The low levels of LiH₂⁴⁺ as a bent triatomic

Nuclei 1–3, of charges 1, 3, 1, are fixed in the xy plane with R₁₂ = 2.5, R₂₃ = 2.5 and an angle of 90° at 2, which the x axis bisects. An electron in ℝ³, at distances r₁, r₂, r₃ from them, has H = −½Δ − 1/r₁ − 3/r₂ − 1/r₃ in atomic units. Which levels lie below −1.62, and in what order?

Bounds are rounded outwards (lower ones down, upper ones up). Gaps come from the printed bounds, as does the estimate's percentage error, which is rounded down.

The point group C₂v makes the sites within {1,3} equivalent. Its 4 symmetry sectors are named here by a function that belongs to each, about the centroid, (s) being the invariant one. The second level of (s) is called 2(s). One s orbital on each of the 3 sites spans 2×(s) and (y), and the 9 p orbitals span 3×(s), 3×(y), 2×(z) and (yz).

Charge 3 alone has shells at −9/2, −9/8 and −1/2, and the others add −0.800 at its site. First-order perturbation theory within each shell is uncertified, and its states needn't resemble the true ones. Matched to each sector's levels by rank, it puts 1(s) near −5.300, 2(s) near −2.115, 1(y) near −1.941, 1(z) near −1.842 and 3(s) near −1.719.

By Birman–Schwinger, the levels below −(1.8)²/2 are as many as the eigenvalues above 1.8 of Σ ZᵢPᵢₙ/n, where Zᵢ is site i's charge and Pᵢₙ projects on its shell n of Sturmians (hydrogen orbitals with exponent 1.8) in the inner product of −½Δ + 1.62. Past shell N, replacing 1/n by 0 can only lower that count, and by 1/(N+1) only raise it. The larger count is finite once 5/(N+1) < 1.8, from N = 2 on. Interval arithmetic gives these numbers of levels in each sector, and of states in all:
N | (s) | (y) | (z) | others | states | time
2 | 2–6 | 0–4 | 0–2 | 0–1 | 2–13 | 20 ms
3 | 2–4 | 1–2 | 0–1 | 0 | 3–7 | 30 ms
4 | 2–3 | 1–2 | 1 | 0 | 4–6 | 40 ms
6 | 3 | 1 | 1 | 0 | 5 | 60 ms
So exactly 5 states, not counting spin, lie below −1.62.

Moving the exponent from 1.8 until a count changes encloses each level E.
level | N=4 (0.1 s) | N=8 (0.3 s) | N=15 (5.9 s) | functions | last gap/(−E)
1(s) | [−5.80, −4.65] | [−5.41, −5.14] | [−5.327, −5.264] | 1052 | 1%
2(s) | [−2.32, −2.06] | [−2.240, −2.194] | [−2.224, −2.213] | 1052 | 0.5%
3(s) | [−1.89, −1.49] | [−1.771, −1.706] | [−1.750, −1.734] | 1052 | 0.9%
1(y) | [−2.14, −1.87] | [−2.084, −2.062] | [−2.0777, −2.0747] | 988 | 0.1%
1(z) | [−1.94, −1.69] | [−1.874, −1.851] | [−1.8681, −1.8654] | 868 | 0.1%
Of 7 pairs of levels in different sectors, these columns order 3, 7 and 7. N = 15 proves 1(s) < 2(s) < 1(y) < 1(z) < 3(s).

The first excitation, to 2(s), costs between 3.04 and 3.12. Among the pairs of levels in different sectors that the first-order estimate orders, these bounds confirm 7 and reverse none. The estimate −1.941 for 1(y) is at least 6.4% too high.

With all lengths times 0.5, N = 15 gives 1(s) in [−6.129, −6.110], 2(s) in [−2.9392, −2.9319], 1(y) in [−2.7793, −2.7774], 1(z) in [−2.34351, −2.34298] and 3(s) in [−2.0876, −2.0806]. So these levels have the same order at both sizes.